Ten strictly correlated electrons in a power-law dot

In the continuous plane, ten electrons have a density ρ ∝ (1 + r²/4)⁻⁴. Pairs at distance d repel with w = 1/d. V is the least mean repulsion of any plan, a joint distribution of the 10 positions with density ρ.

Bounds on V are rounded outwards (lower ones down, upper ones up), and percentages come from the printed numbers unless stated otherwise.

A first bound uses only ∫r²ρ = 10·2 = 20. As Σ_{i<j} d² = 10Σ|r_i|² − |Σr_i|², the mean d² of the 45 pairs is at most (2/9)·20 ≈ 4.44, and since w is falling and convex in d², V is at least 45 times w at that d²: V ≥ 21.3.

Upper bounds. The mean number N(r) within r is 1, 2, … at r = 0.378, 0.556, 0.711, 0.862, 1.02, 1.20, 1.41, 1.69, 2.15. Cut ρ into 2000 thin annuli of equal weight, deal them into 200 equally likely configurations, optimize each one's angles and rotate it at random. Placing electrons at N(r) = t, 1 + t, 2 + t, … for 0 < t < 1 gives V ≤ 31.1805, the zigzag t, 2 − t, 2 + t, 4 − t, 4 + t, … gives 31.0556, and annealing the deal gives 31.0156 (7 s).

Lower bounds. Suppose w ≥ g = u(r) + u(r′) + Σ_{l≤L} K_l(r, r′) cos lθ at all radii and mutual angles θ, where each kernel K_l is positive semidefinite. Summed over all pairs and self-pairs, its term is a sum of squared multipole moments, which average at least those of ρ (zero for l > 0). So V ≥ 9∫ρu + ½∬ρρK₀ − ½Σ∫ρK_l(r, r). A semidefinite program finds g in 18 radial splines, and interval arithmetic checks it everywhere, lowering it slightly where needed. Gaps to the best plan are relative to its repulsion:
L | unknowns | V ≥ | gap | time | g at r = r′ = 1
0 | 171 | 23.2301 | 25% | 5 s | 0.500
1 | 342 | 28.8196 | 7.1% | 6 s | 0.701 + 0.278 cos θ
2 | 513 | 30.4445 | 1.8% | 7 s | 0.812 + 0.431 cos θ + 0.118 cos 2θ
3 | 684 | 30.9119 | 0.33% | 9 s | 0.879 + 0.531 cos θ + 0.188 cos 2θ + 0.054 cos 3θ
4 | 855 | 30.9949 | 0.067% | 12 s | 0.913 + 0.583 cos θ + 0.231 cos 2θ + 0.080 cos 3θ + 0.019 cos 4θ
6 | 1197 | 30.9957 | 0.064% | 17 s | 0.914 + 0.585 cos θ + 0.233 cos 2θ + 0.081 cos 3θ + 0.019 cos 4θ
Terms of g under 0.0005 in size are left out.

So 30.9957 ≤ V ≤ 31.0156. What follows is uncertified. In the best plan, multipole fluctuations account for 16% of the unrounded gap (l = 1), 10% (l = 2), 5% (l = 3) and 2% (l = 4). The rest is any other l, w − g on the plan's pairs, and discretization.

The bound's derivative approximates the Kantorovich potential v = δV/δρ; a trap −v would balance the repulsion. The last three columns are averages over the best plan, for an electron at r and for the count within r:
r | N(r) | ρ | v − v(3.3) | r² × outward force | distance to nearest neighbour | count's variance
0.16 | 0.19 | 2.3 | 7.28 | 0.03 | 0.73 | 0.15
0.29 | 0.61 | 2.2 | 7.05 | 0.18 | 0.72 | 0.24
0.49 | 1.60 | 1.9 | 6.48 | 0.80 | 0.72 | 0.30
0.64 | 2.54 | 1.6 | 5.95 | 1.54 | 0.74 | 0.36
0.79 | 3.53 | 1.3 | 5.36 | 2.51 | 0.77 | 0.25
0.94 | 4.51 | 1.1 | 4.76 | 3.54 | 0.81 | 0.57
1.1 | 5.47 | 0.83 | 4.14 | 4.51 | 0.88 | 0.44
1.3 | 6.53 | 0.58 | 3.44 | 5.56 | 0.97 | 0.44
1.5 | 7.38 | 0.40 | 2.82 | 6.36 | 1.1 | 0.56
1.8 | 8.31 | 0.22 | 2.06 | 7.38 | 1.3 | 0.22
2.5 | 9.41 | 0.055 | 0.834 | 8.43 | 1.8 | 0.24
3.3 | 9.81 | 0.012 | 0 | 8.85 | 2.5 | 0.16

How closely the rounded series for g follow w at r = r′ = 1:
θ | w | L = 1 | L = 2 | L = 4 | L = 6
15° | 3.831 | 0.970 | 1.331 | 1.742 | 1.748
30° | 1.932 | 0.942 | 1.244 | 1.524 | 1.528
45° | 1.307 | 0.898 | 1.117 | 1.250 | 1.251
60° | 1.000 | 0.840 | 0.969 | 1.000 | 1.000
75° | 0.821 | 0.773 | 0.821 | 0.817 | 0.816
90° | 0.707 | 0.701 | 0.694 | 0.701 | 0.700
105° | 0.630 | 0.629 | 0.598 | 0.628 | 0.628
120° | 0.577 | 0.562 | 0.538 | 0.577 | 0.577
150° | 0.518 | 0.460 | 0.498 | 0.514 | 0.514
180° | 0.500 | 0.423 | 0.499 | 0.500 | 0.500

Each program's dual is a relaxed pair distribution. In any plan 10 + 2⟨Σ_{i<j} cos lθ⟩ is a mean square, but these distributions need to keep it nonnegative only for l ≤ L:
l | L = 1 | L = 2 | L = 4 | L = 6 | plan
1 | 0.2 | 0.3 | 0.4 | 0.4 | 0.3
2 | −72 | 1.6 | 0.5 | 0.5 | 0.3
3 | 34 | −60 | 3 | 4 | 2.2
4 | 80 | 45 | 5 | 4 | 4
5 | −25 | 10 | −2.8 | 1.9 | 1.7
6 | −40 | 53 | 45 | 44 | 34

Some of the plan's configurations, as radii and angles from the outermost, with their repulsion before rounding:
2.1 at 0°, 2.1 at 130°, 1.6 at 281°, 1.6 at 209°, 0.89 at 34°, 0.89 at 96°, 0.72 at 325°, 0.72 at 165°, 0.61 at 245°, 0.12 at 65°: repulsion 31.2
2.5 at 0°, 1.9 at 145°, 1.5 at 283°, 1.4 at 216°, 1.0 at 39°, 0.94 at 100°, 0.77 at 333°, 0.64 at 168°, 0.52 at 255°, 0.20 at 55°: repulsion 31.2
2.3 at 0°, 2.2 at 160°, 1.4 at 292°, 1.3 at 227°, 1.1 at 49°, 1.1 at 110°, 0.71 at 346°, 0.68 at 174°, 0.45 at 261°, 0.26 at 76°: repulsion 31.3
3.2 at 0°, 1.8 at 163°, 1.5 at 289°, 1.2 at 48°, 1.2 at 226°, 1.0 at 108°, 0.84 at 346°, 0.55 at 172°, 0.45 at 273°, 0.31 at 56°: repulsion 30.9
4.1 at 0°, 1.7 at 170°, 1.4 at 293°, 1.3 at 52°, 1.1 at 231°, 1.0 at 113°, 0.88 at 352°, 0.51 at 174°, 0.42 at 282°, 0.36 at 59°: repulsion 30.4